Weighted clusters for the spin-1 bilinear-biquadratic model on the bilayer star lattice, J = (1, 1, 1), b = 0.5

Spins 1 sit on the infinite bilayer star lattice. Its 2D cell has twelve sites (A1 to A12), and A5(0,−1) is A5 shifted by (0,−1) cells. Each cell's 24 bonds form three symmetry classes:
class 1, J₁ = 1: A1–A3, A1–A12, A2–A7, A2–A9, A3–A12, A4–A5, A4–A8, A5–A8, A6–A10, A6–A11, A7–A9, A10–A11 (in a layer, making triangles)
class 2, J₂ = 1: A1–A5(0,−1), A2–A6(0,−1), A3–A4, A7–A11(−1,0), A8–A12(1,0), A9–A10 (in a layer, making dimers)
class 3, J₃ = 1: A1–A2, A3–A9, A4–A10, A5–A6, A7–A12, A8–A11 (rungs, making dimers)
H = Σ J [Sᵢ·Sⱼ + b (Sᵢ·Sⱼ)²] counts each bond once, with b = 0.5 and ħ = 1. Bound the ground-state energy per site, e.

Bounds are rounded outwards (lower ones down, upper ones up), and a tiny safety margin can shift even round values. Unless stated otherwise, gaps and percentages come from the printed numbers.

Let c₁, c₂, c₃ be the means of ⟨S·S⟩ over each class and q₁, q₂, q₃ those of ⟨(S·S)²⟩ over each class. Then e = c₁ + 0.5 c₂ + 0.5 c₃ + 0.5 q₁ + 0.25 q₂ + 0.25 q₃. One bond has S·S = −2, −1, 1 at total spin 0, 1, 2, with levels 0, −0.5, 1.5. Term by term, e ≥ −2 × 0.5 = −1.0000.

Any state bounds e from above. These repeat a unit along the given cell vectors, perhaps with commuting or disjoint gates on top, so that interval arithmetic can evaluate them on the infinite lattice.
optimized unit | repeated by | e ≤
24 unentangled spins | (1,0) (1,−2) | 0.2752
four 6-site clusters | (1,0) (1,−2) | 0.0092
four 6-site clusters joined by twelve 2-site gates | (1,0) (1,−2) | −0.0429

For Anderson's cluster bound, spread one cell's total couplings, 12 for c₁, 6 for c₂, 6 for c₃, 6 for q₁, 3 for q₂ and 3 for q₃, over the matching terms in a cluster, to make an operator W. Averaged over its symmetry copies, ⟨W⟩ = 12e in the ground state, so e ≥ λ/12 for its lowest eigenvalue λ. The weights can be tuned, and other terms added with weights that cancel over equivalent places, since neither changes that average. These are five of 27 clusters tried with tuned weights, each the best trade-off of bound and simplicity in its size range, except IV, picked as a weaker contrast:
I, A1 with its four neighbours: A1, A5(0,−1), A2, A3, A12
II, A1 with its four neighbours and one further site: A1, A5(0,−1), A2, A6(0,−1), A3, A12
III, A1 with three of its four neighbours and four further sites: A1, A2, A3, A12, A7, A9, A4, A8(−1,0)
IV, a square with two of its six neighbours and two further sites: A1, A2, A7, A12, A3, A9, A4, A10
V, A1 with its four neighbours and five further sites: A1, A5(0,−1), A2, A6(0,−1), A3, A12, A7, A9, A4, A8(−1,0)

The table has certified lower bounds on e, with the number of free weights in brackets. The gap is from a row's best bound to the best trial state's energy, relative to 1.3762, that state's depth below the infinite-temperature energy 4/3.
cluster | sites | bonds by class | equal weights | tuned weights | added pair terms | added four-site terms | gap | seconds
I | 5 | 3+1+1 | −0.3857 | −0.2606 (2) | none free | none free | 16% | <0.1
II | 6 | 3+2+2 | −0.4814 | −0.2584 (6) | −0.2443 (8) | none free | 15% | 0.1
III | 8 | 6+2+3 | −0.2876 | −0.1853 (8) | −0.1838 (16) | −0.1713 (61) | 9.3% | 3
IV | 8 | 6+2+4 | −0.3061 | −0.2037 (6) | −0.2004 (8) | −0.1942 (17) | 11% | 0.9
V | 10 | 6+4+4 | −0.2313 | −0.1560 (14) | −0.1524 (36) | not run | 8.0% | 23
On V, tuned weights close 40% of the gap from −0.2313 and added pair terms 1.9%.

Number the sites of III from 1 to 8. Each row's terms share its weight evenly.
for | terms | equal weight | mean in a ground state of that W | tuned weight
c₁ | 1–3, 1–4 | 4 | −0.891 | 5.919
c₁ | 2–5, 2–6 | 4 | −0.913 | 0.194
c₁ | 3–4 | 2 | −0.353 | 5.356
c₁ | 5–6 | 2 | −0.967 | 0.531
c₂ | 3–7, 4–8 | 6 | −1.013 | 6
c₃ | 1–2 | 2 | −0.730 | 1.009
c₃ | 3–6, 4–5 | 4 | −0.592 | 4.991
q₁ | 1–3, 1–4 | 2 | 1.301 | 1.672
q₁ | 2–5, 2–6 | 2 | 1.122 | 0.619
q₁ | 3–4 | 1 | 1.342 | 2.927
q₁ | 5–6 | 1 | 1.123 | 0.782
q₂ | 3–7, 4–8 | 3 | 1.396 | 3
q₃ | 1–2 | 1 | 1.694 | 0.674
q₃ | 3–6, 4–5 | 2 | 1.560 | 2.326
Equal weights let c₁ be −0.967 on 5–6 but −0.353 on the equivalent 3–4. Tuning gives these two terms the weights 0.53 and 5.4, and both means become −0.824 in a mixture of the tuned W's lowest states. For total Sᶻ = 1, 2, 3, 4, 5, W's lowest levels are −2.2236, −2.2236, −2.2236, −1.5742, −0.1312, and no other sector goes below the least of them. With these rounded weights, interval Cholesky factorization proves W ≥ −2.2236, so e ≥ −0.1853.

That optimum still tells apart operators that the lattice makes equivalent. Added terms equalize the sets (a), (b) and (c) in turn, each the best of up to four tried, using five of the eight further free weights.
set | added terms | mean just before its turn | weight
(a) | S·S on 1–5, 1–6 | 0.315 | −0.018
(a) | S·S on 2–3, 2–4 | 0.306 | −0.295
(a) | S·S on 3–5, 4–6 | 0.350 | 0.313
(b) | (S·S)² on 1–5, 1–6 | 1.134 | −0.622
(b) | (S·S)² on 2–3, 2–4 | 1.149 | 0.618
(b) | (S·S)² on 3–5, 4–6 | 1.145 | 0.004
(c) | (S·S)² on 1–7, 1–8 | 1.165 | 0.139
(c) | (S·S)² on 3–8, 4–7 | 1.136 | −0.139
The 14 earlier weights are now 5.947, 0.122, 5.348, 0.583, 6, 0.897, 5.103, 1.844, 0.626, 2.741, 0.789, 3, 0.749, 2.251. With this rounding, W ≥ −2.2094, so e ≥ −0.1842, a gain of 0.0011. With unrounded weights, the three steps bring 51%, 35% and 14% of the gain. The table's −0.1838 comes from a separate certificate, with all 16 free weights tuned to seven decimals.

The best lower bound is the table's entry for V with added pair terms, whose certificate isn't printed. So −0.1524 ≤ e ≤ −0.0429, which is 0.3181 to 0.4276 below the unentangled state's 0.2752. Diagonalizing 12 sites with periods (1,0) (0,1) gives an uncertified −0.1244.
uncertified mean | optimum of cluster V | best trial state | difference × coefficient in e
c₁ | −0.8165 | −0.7837 | 0.0328
c₂ | −0.8720 | −0.7624 | 0.0548
c₃ | −0.8086 | −0.8793 | −0.0354
q₁ | 1.2867 | 1.3614 | 0.0374
q₂ | 1.7176 | 1.6980 | −0.0049
q₃ | 1.7266 | 1.8255 | 0.0247
The last column adds up to 0.1094, which differs from cluster V's gap of 0.1095 owing to rounding.

Retuning cluster III, without added terms, at other values of b gives these bounds, beside some of its uncertified means:
b | e ≥ | q₁ | q₂ | q₃
−0.1 | −2.4243 | 1.64 | 2.46 | 2.53
0.1 | −1.6137 | 1.58 | 2.40 | 2.37
0.3 | −0.8484 | 1.48 | 2.22 | 2.14
0.7 | 0.3582 | 1.18 | 1.28 | 1.35
0.9 | 0.8363 | 1.14 | 1.15 | 1.21
1.3 | 1.7284 | 1.07 | 1.07 | 1.12
Used as a trial state at another b, the original ground state has energy e + (q₁ + 0.5 q₂ + 0.5 q₃)(b − 0.5), which can't be below that row's bound. Since e ≤ −0.0429, b = 1.3 gives q₁ + 0.5 q₂ + 0.5 q₃ ≥ (1.7284 + 0.0429)/0.8 ≥ 2.214 and b = 0.1 gives q₁ + 0.5 q₂ + 0.5 q₃ ≤ (−1.6137 + 0.0429)/(−0.4) ≤ 3.927.